Is there a gap in a qutrit chain with the moves 01 ↔ 12 and 10 ↔ 20?

Each site of an infinite chain has the states |0⟩, |1⟩, |2⟩, and H = Σhᵢ, where hᵢ acts on 2 consecutive sites as P₁ + P₂ + 2P₃, with orthogonal projectors on
P₁: |01⟩ − 3|12⟩
P₂: |10⟩ − 2|20⟩
P₃: |22⟩
Bound Δ, the infimum of the positive spectrum over all finite defects and domain walls between zero-energy states.

All bounds are rounded outwards (lower ones down, upper ones up). The percentage width comes from the printed bounds.

Up to period 3, the repeating patterns on which no term acts are 0 and 1.

Upper bounds. H maps a finite defect in such patterns only to other shapes and positions of it, and any positive level among these is at least Δ. A search of hundreds of defects for low levels gave these examples:
- …000 21 000… and …000 22 000… form a closed class, which stays in place. On it 5H = [[1,−2], [−2,14]]. Here the lowest level is (15 − √185)/10 ≤ 0.1399.
- …000 210 111…, …000 220 111…, …000 2112 111… and …000 2212 111… form a closed class, which stays in place. On it 10H = [[3,−4,−3,0], [−4,29,0,−3], [−3,0,9,0], [0,−3,0,29]]. Here the lowest level is at most 0.1255, a root of 50x⁴ − 350x³ + 765x² − 521x + 54.
- …000 210101 000… belongs to a closed class of 32 shapes, which stays in place. Here the lowest level is at most 0.04410.
- …000 101 000… reaches more than 1000 shapes. Keeping 3, 10, 40, 200, 1000 of them, always adding the narrowest neighbour (widths up to 3, 4, 7, 27, 127), and minimizing ⟨H²⟩/⟨H⟩, which ignores zero modes, gives Δ ≤ 1.09, 0.101, 0.00647, 0.00646, 0.00646.

On 3 sites, h₁+h₂ splits the strings on which it acts into connected classes:
001 012 122: [[1,−3,0], [−3,10,−3], [0,−3,29]]/10, characteristic polynomial 100x³ − 400x² + 311x − 2, eigenvalues 0.00648, 1.05, 2.95
010 020 110 120: [[3,−4,0,−3], [−4,8,0,0], [0,0,2,−4], [−3,0,−4,17]]/10, characteristic polynomial x(x − 1)(50x² − 100x + 13), eigenvalues 0, (10 − √74)/10, 1, (10 + √74)/10
011 121 (and 2 more with this spectrum): [[1,−3], [−3,9]]/10, eigenvalues 0, 1
022 (and 1 more with this spectrum): 2
101 112 201 212: [[3,−3,−4,0], [−3,9,0,0], [−4,0,9,−3], [0,0,−3,9]]/10, characteristic polynomial x(x − 1)(10x² − 20x + 9), eigenvalues 0, (10 − √10)/10, 1, (10 + √10)/10
210 220: [[1,−2], [−2,14]]/5, characteristic polynomial 5x² − 15x + 2, eigenvalues (15 − √185)/10, (15 + √185)/10
222: 4

Lower bounds. Let εₘ be the least nonzero level of m consecutive terms with open ends. Terms more than 1 apart commute, so their products are ≥ 0, and ‖h‖ ≤ 2. Squaring the block and adding its translates, as Knabe did, then gives Δ ≥ (mεₘ − 2)/(m − 1), which no length below makes positive. More flexibly, a semidefinite program makes Σᵢⱼhᵢhⱼ/(m − |i − j|) − γΣhᵢ/m + Y⊗1 − 1⊗Y ≥ 0 on the block, where Y acts on the excited states of m − 1 terms, within each class of strings that they connect. Over all translates Y cancels and only distant products are missing, so H² ≥ γH and Δ ≥ γ.
m | largest matrix | εₘ ≥ | in the class of | unknowns in Y | γ | seconds
2 | 4 | 0.00648 | 001 | 3 | fails (≈ −0.72) | 0.03
3 | 8 | 0.00553 | 0010 | 27 | fails (≈ −0.064) | 0.05
4 | 16 | 0.00540 | 00101 | 167 | fails (≈ −0.0018) | 0.1
5 | 32 | 0.00505 | 001010 | 912 | 0.00435 | 1
6 | 64 | 0.00505 | 0010101 | 4779 | 0.00488 | 31
7 | 128 | 0.00503 | 00101010 | – | not run | 0.7

What mattered at m = 5. Each version of that inequality is limited by a worst block state (uncertified), whose products at distance 0, 1, … add up to about the best γ, in units of its energy. With Y = 0 it has 16, 25, 25, 25, 9% of its energy on successive terms (averaged over degenerate states), whereas Y forces equal shares.
version | % of its energy in the leading parts of h | products by distance | γ
Y = 0 | P₁: 67, P₃: 33 | 1.326, −1.645, ≈0, ≈0, ≈0 | none
no products beyond distance 1 | P₁: 38, P₃: 34, P₂: 28 | 1.345, −1.789 | none
full | P₁: 45, P₃: 37, P₂: 18 | 1.3682, −1.6282, 0.2614, 0.0028, 0.0001 | 0.00435

So 0.00488 ≤ Δ ≤ 0.00646, a width of 24% of the upper bound.